The monomer–dimer gas on the checkerboard lattice

The infinite checkerboard lattice has sites A and B in each cell (r₁,r₂). The bonds are A–A(1,0), A–B, A–B(1,0), A–B(0,−1), A–B(1,−1), B–B(0,1) and their translates, where a bare letter means cell 0. Dimers cover bonds, no two sharing a site, with activity z = 1. Bound the pressure p = lim (ln Z)/N per site.

Bounds are rounded outwards (lower ones down, upper ones up). Gaps and percentages come from the printed numbers.

By Heilmann–Lieb the matching polynomial's roots are real, with squares x ≤ 4(6 − 1) = 20. So p is the mean of g(x) = ½ ln(1 + x), whose derivatives alternate in sign. By Godsil, ⟨xᵏ⟩ counts closed walks of length 2k on the tree of self-avoiding paths.

From any site, the paths of 1, 2, … steps number 6, 30, 138, 626, 2822, and the closed walks of 2, 4, … steps 6, 6² + 6×5 = 66, 6³ + 2×6×30 + 6×5² + 138 = 864, then 12290 and 183576.
With four rings of 3 bonds per cell, the mean first departs from that on the tree of all non-reversing paths at k = 3: 876 − 6×4/2 = 864.

For k = 0, 1, …, the moments mₖ = ⟨xᵏ⟩ begin 1, 6, 66, 864, 12290, 183576, 2831928, 44696448. The means of (20 − x)xᵏ begin 14, 54, 456, 4990, 62224, 839592.

A Gauss, Radau or Lobatto rule replaces the spectrum by a few weighted nodes with the same moments up to order K, fixing none, one or both ends of x's range as nodes. The others are the roots of a polynomial that is orthogonal under the weight which vanishes at those ends. The rule integrates a Hermite interpolant of g, whose remainder has one sign, so rules with a node at 0 give lower bounds and the others upper bounds.
K = 1: Lobatto gives (7/10) g(0) + (3/10) g(20), so p ≥ 0.456.
   Gauss gives g(6), so p ≤ 0.973.
K = 2: Radau gives (5/11) g(0) + (6/11) g(11), so p ≥ 0.677.
   Radau gives (98/113) g(27/7) + (15/113) g(20) ≈ 0.6853 + 0.2021, so p ≤ 0.888.
K = 3: Lobatto gives (289/760) g(0) + 0.5534 g(76/9) + (69/1040) g(20) ≈ 0 + 0.621 + 0.101, so p ≥ 0.722.
   Gauss, from the roots of 5x² − 78x + 138, gives 0.6561 g((39 − √831)/5) + 0.3439 g((39 + √831)/5) ≈ 0.364 + 0.461, so p ≤ 0.825.
K = 4: Radau, from the roots of 69x² − 1393x + 5387, gives 0.2939 g(0) + 0.4686 g(5.214) + 0.2375 g(14.97) ≈ 0 + 0.428 + 0.329, so p ≥ 0.757.
   Radau, from the roots of 867x² − 11309x + 15381, gives 0.5822 g(1.542) + 0.3829 g(11.50) + 0.03492 g(20) ≈ 0.272 + 0.484 + 0.053, so p ≤ 0.809.
K = 5: Lobatto, from the roots of 15381x² − 271164x + 868511, gives 0.26079 g(0) + 0.43907 g(4.207) + 0.28125 g(13.42) + 0.018885 g(20) ≈ 0 + 0.362 + 0.375 + 0.029, so p ≥ 0.766.
   Gauss, from the roots of 4749x³ − 117738x² + 711833x − 603426, gives 0.4780 g(1.009) + 0.3485 g(7.952) + 0.1735 g(15.83) ≈ 0.167 + 0.382 + 0.245, so p ≤ 0.794.
K = 6: Radau, from the roots of 301713x³ − 8831841x² + 72513216x − 143869067, gives 0.2156 g(0) + 0.3796 g(2.917) + 0.2717 g(9.985) + 0.1331 g(16.37) ≈ 0 + 0.2591 + 0.3256 + 0.1900, so p ≥ 0.774.
   Radau, from the roots of 98479x³ − 2195353x² + 11550328x − 8146211, gives 0.4370 g(0.8319) + 0.3393 g(6.767) + 0.2135 g(14.69) + 0.01017 g(20) ≈ 0.1323 + 0.3478 + 0.2939 + 0.0155, so p ≤ 0.790.

Gaps are relative to the last row's midpoint, p ≈ 0.782, and K = 9 is skipped.
K | p ≥ | p ≤ | gap/p
6 | 0.774 | 0.790 | 2.0%
7 | 0.7771 | 0.7853 | 1.0%
8 | 0.7795 | 0.7841 | 0.59%
10 | 0.7809 | 0.7824 | 0.19%
11 | 0.78114 | 0.78200 | 0.11%
These rules and 11 exact moments took 1 s. The Mayer series begins 3 − 33/2 + 144 − 6145/4 ≈ −1406, with growing terms. Over a range of z, K = 8 gives:
z | p ≥ | p ≤
1/4 | 0.382599 | 0.382677
1/2 | 0.56296 | 0.56377
1 | 0.7795 | 0.7841
2 | 1.023 | 1.040
4 | 1.287 | 1.327
10 | 1.651 | 1.740

The covered share of the sites is ρ = ⟨zx/(1 + zx)⟩. Its derivatives in x alternate too, and the rules without the top node are Padé approximants. These are the first few.
ρ ≤ 6z/(1 + 6z) ≤ 0.8572
ρ ≥ 6z/(1 + 11z) = 0.5000
ρ ≤ (30z + 138z²)/(5 + 78z + 138z²) ≤ 0.7602
ρ ≥ (414z + 3804z²)/(69 + 1393z + 5387z²) ≥ 0.6158
ρ ≤ (28494z + 392994z² + 603426z³)/(4749 + 117738z + 711833z² + 603426z³) ≤ 0.7129
K = 11 gives 0.6760 ≤ ρ ≤ 0.6809. The Bethe approximation, which ignores rings, gives p ≈ 0.7850, and that lies 0.38% of p above the upper bound. As z → ∞, the upper rule for ½⟨ln x⟩ puts the entropy of close-packed dimers at most 0.5203 per site, where the Brègman–Kahn–Lovász bound ln(6!)/12 is 0.5483.